Consistent marginals for the spin-1 Ising bond-alternating chain with single-ion anisotropy, a field along z and a field along x

Each cell n ∈ ℤ has spins aₙ and bₙ of length 1 (ħ = 1), and

H = Σₙ [aˣₙbˣₙ − 2 bˣₙaˣₙ₊₁ − (aᶻₙ)² − (bᶻₙ)² − 1.5 (aᶻₙ + bᶻₙ) − aˣₙ − bˣₙ].

Bound the ground-state energy per cell, e, by requiring a cluster's density matrix to look translation invariant.

Gaps and percentages come from the printed, rounded numbers, unless stated otherwise.

On the consecutive sites a₁, b₁, a₂, b₂ (written a₁…b₂), sharing each term equally among its copies gives

K = (1/2) (aˣ₁bˣ₁ + aˣ₂bˣ₂) − 2 bˣ₁aˣ₂ − (1/2) [(aᶻ₁)² + (aᶻ₂)² + (bᶻ₁)² + (bᶻ₂)² + aˣ₁ + aˣ₂ + bˣ₁ + bˣ₂] − (3/4) (aᶻ₁ + aᶻ₂ + bᶻ₁ + bᶻ₂),

whose translates add up to H. The lowest of the 81 levels of K is −6.3183. So e ≥ −6.319 (bounds are verified and rounded outwards). Averaged over translations, the true state has the same reduced density matrix (marginal) on a₁b₁ and a₂b₂, and minimizing ⟨K⟩ under that condition raises the bound to −5.801. To see what matters, each row below requires one more operator to have the same mean on all its copies in the cluster. Each was picked for its gain and simplicity, from up to 13 tried at that step.

operator | copies' means in the previous optimal density matrix | e ≥ | part of the full gain so far | lost if only this row is dropped (from unrounded values)
aᶻₙ | 1.00, 0.40 | −6.006 | 60% | 7%
bᶻₙ | 0.57, 0.98 | −5.856 | 89% | 7%
(aᶻₙ)² | 0.902, 0.848 | −5.848 | 91% | 4%
aˣₙ | 0.54, 0.38 | −5.824 | 96% | 3%
(bᶻₙ)² | 0.852, 0.906 | −5.816 | 97% | 4%
bˣₙ | 0.42, 0.54 | −5.802 | 99.8% | 3%

The multipliers of these conditions add terms that cancel between translates. Rounded, they give the certificate

K′ = 0.5 aˣ₁bˣ₁ + 0.5 aˣ₂bˣ₂ − 2 bˣ₁aˣ₂ − (aᶻ₂)² − (bᶻ₁)² − 0.1 aᶻ₁ − 1.4 aᶻ₂ − 1.4 bᶻ₁ − 0.1 bᶻ₂ − 0.3 aˣ₁ − 0.7 aˣ₂ − 0.7 bˣ₁ − 0.3 bˣ₂.

The lowest of the 81 levels of K′ is −5.8200. So e ≥ −5.820. The last row's −5.802 uses the multipliers before rounding, and the full −5.801 uses all the conditions, in separate certificates.

Matrix-product states of bond dimension χ give e ≤ −5.7860 (χ = 2) and −5.7893 (χ = 4 to 32). The best product state found has −5.6173, so the correlation energy is about 0.1720. The table's three lower bounds impose no condition, equal means for the terms of H, and equal marginals. The gap from the third to −5.7893 is given relative to the correlation energy.

best cluster tried of each length | states | no condition | terms of H | marginals | gap | time
a₁b₁a₂ | 27 | −6.255 | −5.832 | −5.832 | 25% | 0.03 s
a₁…b₂ | 81 | −6.319 | −5.802 | −5.801 | 6.8% | 0.08 s
a₁…a₃ | 243 | −5.947 | −5.7946 | −5.7926 | 1.9% | 1 s

Hence −5.7926 ≤ e ≤ −5.7893. The lower bound comes from the marginals on a₁…a₃, by a separate certificate that is not printed. On a₁…a₃, operators outside H close 38% of the gap left at −5.7946.

uncertified mean | optimum on 4 spins | on 5 | trial state
aˣₙbˣₙ | 0.082 | 0.105 | 0.120
bˣₙaˣₙ₊₁ | 0.405 | 0.400 | 0.398
(aᶻₙ)² | 0.864 | 0.864 | 0.865
(bᶻₙ)² | 0.864 | 0.864 | 0.865
aᶻₙ | 0.816 | 0.818 | 0.820
bᶻₙ | 0.816 | 0.818 | 0.820
aˣₙ | 0.448 | 0.457 | 0.462
bˣₙ | 0.448 | 0.457 | 0.462

The optimum has entropy under 0.01 bits on a₁…b₂ but 0.49 on a₁b₁, a drop that no translation-invariant state can have. On a₁…a₃ the drop is 0.16 bits.

With coefficient g on O = aˣₙ + bˣₙ, equal marginals within a₁…a₃ and freshly optimized trial states with χ ≤ 16 give:

g | e ≥ | e ≤ | product state | gap | ⟨O⟩ at the optimum | in the trial state
−0.25 | −5.375 | −5.358 | −5.163 | 8.7% | 0.210 | 0.224
−0.5 | −5.455 | −5.443 | −5.219 | 5.4% | 0.436 | 0.456
−1 | −5.7926 | −5.7893 | −5.6173 | 1.9% | 0.914 | 0.925
−1.5 | −6.35336 | −6.35292 | −6.26734 | 0.51% | 1.306 | 1.307
−2 | −7.073101 | −7.073056 | −7.033321 | 0.11% | 1.551 | 1.552